Ising model on the simple cubic lattice, with J₁, J₂, W and h

The infinite simple cubic lattice consists of the integer points (x, y, z), with metric R² = x² + y² + z². Each site has a spin σ = ±1, and H = Σ J σᵢσⱼ + Σ W σᵢσⱼσₖ − Σ h σᵢ, counting each pair once, with couplings labelled by symmetry class. W acts on every image of the straight row (0,0,0), (1,0,0), (2,0,0) (3 per site).

class | R² | example | pairs per site
1 | 1 | (0,0,0) to (1,0,0) | 3
2 | 2 | (0,0,0) to (1,1,0) | 6

Bound the ground-state energy per site, E₀, for (J₁, J₂, W, h) = (3, 1, −1, 12), (3, 1, 1, 26), (4, 1, 1, 39), (6, 4, −1, 26) and (−5, 2, 1, 6).

With spatial averages M = ⟨σ⟩, C = ⟨σᵢσⱼ⟩ and T = ⟨σᵢσⱼσₖ⟩, the energy per site is E = 3J₁C₁ + 6J₂C₂ + 3WT − hM. An inequality that holds in every state of a small cluster can be averaged over all the cluster's symmetry images. That makes it a linear constraint on these moments in any configuration, periodic or not. Below, a, b, c, … are the values on a cluster's sites, in order, and brackets give the classes of their pairs. Each step adds a constraint that the last optimum violates, and minimizes E again. The steps were picked from a wider search, with the final certificate known.

For (3, 1, −1, 12), E = −12M + 9C₁ + 6C₂ − 3T. Term by term, E ≥ −30 at the moments (M, C₁, C₂, T) = (1, −1, −1, 1).
On the pair a (0,0,0), b (1,1,0) [in class 2], L₁ = ⟨(1−a)(1−b)⟩ = 1 − 2M + C₂ ≥ 0. It was −2 at the last optimum; now linear programming gives E ≥ −18 at (1, −1, 1, 1).
On (0,0,0), (1,0,0) [in class 1], L₂ = ⟨(1−a)(1−b)⟩ = 1 − 2M + C₁ ≥ 0. It was −2, but (0, −1, −1, 1) still reaches −18.
On the right triangle a (0,0,0), b (1,0,0), c (0,1,0) [ab, ac in class 1; bc in 2], ⟨(a+b+c)²⟩ = 3 + 4C₁ + 2C₂ ≥ 1, as the sum is odd, so L₃ = 1 + 2C₁ + C₂ ≥ 0. It was −2; now E ≥ −12 at (1/3, −1/3, −1/3, 1).
On (0,0,0), (1,0,0), (2,0,0), add these lines, whose means follow the arrows:
  −(a + c) → −2M
  ab + bc → 2C₁
  −2abc → −2T
Over 2³ states the least sum is −2, so L₄ = 1 − M + C₁ − T ≥ 0. It was −2/3; now E ≥ −10 at (1/3, −1/3, −1/3, 1/3).
On the regular tetrahedron a (0,0,0), b (1,1,0), c (1,0,1), d (0,1,1) [all pairs in class 2], ⟨(a+b+c+d−1)²⟩ = 5 − 8M + 12C₂ ≥ 1, so L₅ = 1 − 2M + 3C₂ ≥ 0. It was −2/3; now E ≥ −9 at (2/7, −3/7, −1/7, 2/7).
On the square a (0,0,0), b (1,0,0), c (0,1,0), d (1,1,0) [ab, ac, bd, cd in 1; ad, bc in 2], ⟨(a+b+c+d−1)²⟩ = 5 − 8M + 8C₁ + 4C₂ ≥ 1, so L₆ = 1 − 2M + 2C₁ + C₂ ≥ 0. It was −4/7; now E ≥ −15/2 at (1/2, 0, 0, 1/2).
The certificate is E + 15/2 = (3/4)L₂ + 3L₄ + (9/8)L₅ + (21/8)L₆, in which no term is negative. From above, a search of periodic cells suggests σ = −1 only at (0,0,0), with periods (1,1,1), (1,−1,1), (−1,1,1) (4-site cell). Per cell 6 of 12 and 12 of 24 pairs are antiparallel, which matches the optimum, so E₀ = −15/2.
Relative to the ordering energy (a uniformly random configuration’s energy minus this one’s), 15/2, the gap went 300%, 140%, 140%, 60%, 33%, 20%, 0, and dropping one constraint reopens it to 20% (L₄), 20% (L₅) or 20% (L₆). Dropping just L₂ costs nothing. For general couplings the multipliers are (3W + 3h − 6J₁ − 12J₂)/4 on L₂, −3W on L₄, (12J₂ + h − 6J₁ − 3W)/8 on L₅ and (18J₁ + 12J₂ + 9W − 3h)/8 on L₆. Varying W alone, the proof holds for −2 ≤ W ≤ 0. Below −2 the structure is beaten by σ = −1 only at (0,0,0), (1,1,0), (1,1,1), (0,0,2), with periods (2,0,0), (0,2,0), (0,0,3) (12-site cell), with moments (1/3, −1/9, −1/9, 5/9).

For (3, 1, 1, 26), E = −26M + 9C₁ + 6C₂ + 3T. With L₁ to L₆, E ≥ −16 at (1/2, 0, 0, −1).
On the centred square a (0,−1,0), b (−1,0,0), c (0,0,0), d (1,0,0), e (0,1,0), add:
  −3(a + b + d + e) − 4c → −16M
  ac + bc + cd + ce → 4C₁
  2(ab + ad + be + de) → 8C₂
  2(ace + bcd) → 4T
Over 2⁵ states the least sum is −8, so L₇ = 2 − 4M + C₁ + 2C₂ + T ≥ 0. It was −1; now E ≥ −14 at (1, 1, 1, −1).
On the sites of L₄, add:
  −(a + c) → −2M
  −(ab + bc) → −2C₁
  2abc → 2T
Over 2³ states the least sum is −2, so L₈ = 1 − M − C₁ + T ≥ 0. It was −2; now E ≥ −66/5 at (3/5, 1/5, 1/5, −1/5).
On a (0,−1,0), b (−1,0,0), c (0,0,0), d (1,0,0), e (0,1,0), f (0,0,1), add:
  −5(a + b + d + e) − 6(c + f) → −32M
  2cf + ac + bc + cd + ce → 6C₁
  2(ab + ad + af + be + bf + de + df + ef) → 16C₂
  2(ace + bcd) → 4T
Over 2⁶ states the least sum is −14, so L₉ = 7 − 16M + 3C₁ + 8C₂ + 2T ≥ 0. It was −4/5; now E ≥ −13 at (1/2, 0, 1/4, −1/2).
The certificate is E + 13 = (27/4)L₂ + 2L₇ + (1/2)L₈ + (1/4)L₉. Take σ = −1 only at (0,0,0), (2,1,0), (1,2,0), (1,0,1), (3,1,1), (0,2,1), (1,1,2), (0,1,3), with periods (2,2,2), (2,−2,2), (−2,2,2) (32-site cell). Per cell 48 of 96 and 72 of 192 pairs are antiparallel, which matches the optimum, so E₀ = −13.
Relative to the ordering energy, 13, the gap went 23%, 7.7%, 1.5%, 0, and dropping one constraint reopens it to 44% (L₂), 3.1% (L₇), 7.7% (L₈) or 1.5% (L₉). The simpler choice of σ = −1 only where x + y − z ≡ 0 mod 3 (3-site cell) has moments (1/3, −1/3, 1/3, −1), so the certificate's nonzero term is L₉ = 4/3, and it lies (1/4)·(4/3) = 1/3 above the lower bound.

For (4, 1, 1, 39), E = −39M + 12C₁ + 6C₂ + 3T. With L₁ to L₉, E ≥ −20 at (2/3, 1/3, 1/3, 0).
On the centred octahedron a (0,0,−1), b (0,−1,0), c (−1,0,0), d (0,0,0), e (1,0,0), f (0,1,0), g (0,0,1), add:
  −7(a + b + c + e + f + g) − 8d → −50M
  ad + bd + cd + de + df + dg → 6C₁
  2(ab + ac + ae + af + bc + be + bg + cf + cg + ef + eg + fg) → 24C₂
  2(adg + bdf + cde) → 6T
Over 2⁷ states the least sum is −22, so L₁₀ = 11 − 25M + 3C₁ + 12C₂ + 3T ≥ 0. It was −2/3; now E ≥ −138/7 at (5/7, 3/7, 3/7, 1/7).
The certificate is E + 138/7 = (6/7)L₁ + (87/7)L₂ + (12/7)L₈ + (3/7)L₁₀. Take σ = −1 only where 3x + y + 2z ≡ 0 mod 7 (7-site cell). Per cell 6 of 21 and 12 of 42 pairs are antiparallel, which matches the optimum, so E₀ = −138/7.
Relative to the ordering energy, 138/7, the gap went 1.4%, 0, and dropping one constraint reopens it to 1.4% (L₁), 55% (L₂), 14% (L₈) or 1.4% (L₁₀). As T = 1/7 − (18/7)L₁ − (2/7)L₂ + (5/14)L₈ + (3/14)L₁₀, any configuration within ε of E₀ has 1/7 − 3ε ≤ T ≤ 1/7 + (1/2)ε.

For (6, 4, −1, 26), E = −26M + 18C₁ + 24C₂ − 3T. With L₁ to L₁₀, E ≥ −16 at (0, −1/3, −1/3, 2/3).
On the sites of L₁₀, add:
  −3(a + b + c + e + f + g) → −18M
  3(ad + bd + cd + de + df + dg) → 18C₁
  2(ab + ac + ae + af + bc + be + bg + cf + cg + ef + eg + fg) → 24C₂
  −2(adg + bdf + cde) → −6T
Over 2⁷ states the least sum is −14, so L₁₁ = 7 − 9M + 9C₁ + 12C₂ − 3T ≥ 0. It was −2; now E ≥ −15 at (1/3, −1/9, −1/9, 5/9).
The certificate is E + 15 = (3/2)L₄ + 4L₅ + 6L₆ + (1/2)L₁₁. Take σ = −1 only at (0,0,0), (1,1,0), (1,1,1), (0,0,2), with periods (2,0,0), (0,2,0), (0,0,3) (12-site cell). Per cell 20 of 36 and 40 of 72 pairs are antiparallel, which matches the optimum, so E₀ = −15.
Relative to the ordering energy, 15, the gap went 6.7%, 0, and dropping one constraint reopens it to 3.3% (L₄), 7.5% (L₅), 13% (L₆) or 6.7% (L₁₁). For general couplings the multipliers are (h − 2J₁ − 4J₂ − 5W)/2 on L₄, (h − 3J₁)/2 on L₅, (J₁ − 4J₂ + 4W + h)/2 on L₆ and (2J₁ + 4J₂ − W − h)/6 on L₁₁. Varying h alone, the proof holds for 23 ≤ h ≤ 29. Below 23 the structure is beaten by σ = −1 only where y + z ≡ 0 mod 2 (2-site cell), with moments (0, −1/3, −1/3, 0). Above 29 it is beaten by σ = −1 only at (0,0,0), with periods (1,1,1), (1,−1,1), (−1,1,1) (4-site cell), with moments (1/2, 0, 0, 1/2).

For (−5, 2, 1, 6), E = −6M − 15C₁ + 12C₂ + 3T. With L₁ to L₁₁, E ≥ −24 at (−1, 1, −1, −1).
On the sites of L₃, (b+c−a)² ≥ 1 gives L₁₂ = 1 − 2C₁ + C₂ ≥ 0. It was −2; now E ≥ −45/4 at (−1/4, 1/4, −1/2, −1).
On (1,0,0), (0,1,0), (0,0,1) [all pairs in class 2], (a+b+c)² ≥ 1 gives L₁₃ = 1 + 3C₂ ≥ 0. It was −1/2; now E ≥ −11 at (0, 1/3, −1/3, −2/3).
On the sites of L₁₀, add:
  −3(a + b + c + e + f + g) → −18M
  −3(ad + bd + cd + de + df + dg) → −18C₁
  2(ab + ac + ae + af + bc + be + bg + cf + cg + ef + eg + fg) → 24C₂
  2(adg + bdf + cde) → 6T
Over 2⁷ states the least sum is −14, so L₁₄ = 7 − 9M − 9C₁ + 12C₂ + 3T ≥ 0. It was −2; now E ≥ −10 at (−1/3, 1/3, −1/3, −1).
On the sites of L₁₀, add:
  a + b + c + e + f + g − 8d → −2M
  −7(ad + bd + cd + de + df + dg) → −42C₁
  2(ab + ac + ae + af + bc + be + bg + cf + cg + ef + eg + fg) → 24C₂
  2(adg + bdf + cde) → 6T
Over 2⁷ states the least sum is −22, so L₁₅ = 11 − M − 21C₁ + 12C₂ + 3T ≥ 0. It was −8/3; now E ≥ −28/3 at (1/3, 5/9, 1/9, −1/9).
The certificate is E + 28/3 = (1/2)L₈ + 2L₁₂ + (7/12)L₁₄ + (1/4)L₁₅. Take σ = −1 only where z ≡ 0 mod 3 (3-site cell). Per cell 2 of 9 and 8 of 18 pairs are antiparallel, which matches the optimum, so E₀ = −28/3.
Relative to the ordering energy, 28/3, the gap went 157%, 21%, 18%, 7.1%, 0, and dropping one constraint reopens it to 7.1% (L₈), 4.1% (L₁₂), 13% (L₁₄) or 7.1% (L₁₅). As T = −1/9 + (1/6)L₈ − (10/3)L₁₂ − (1/18)L₁₄ + (1/3)L₁₅, any configuration within ε of E₀ has −1/9 − (5/3)ε ≤ T ≤ −1/9 + (4/3)ε.

The searches whose results were kept took 1 s.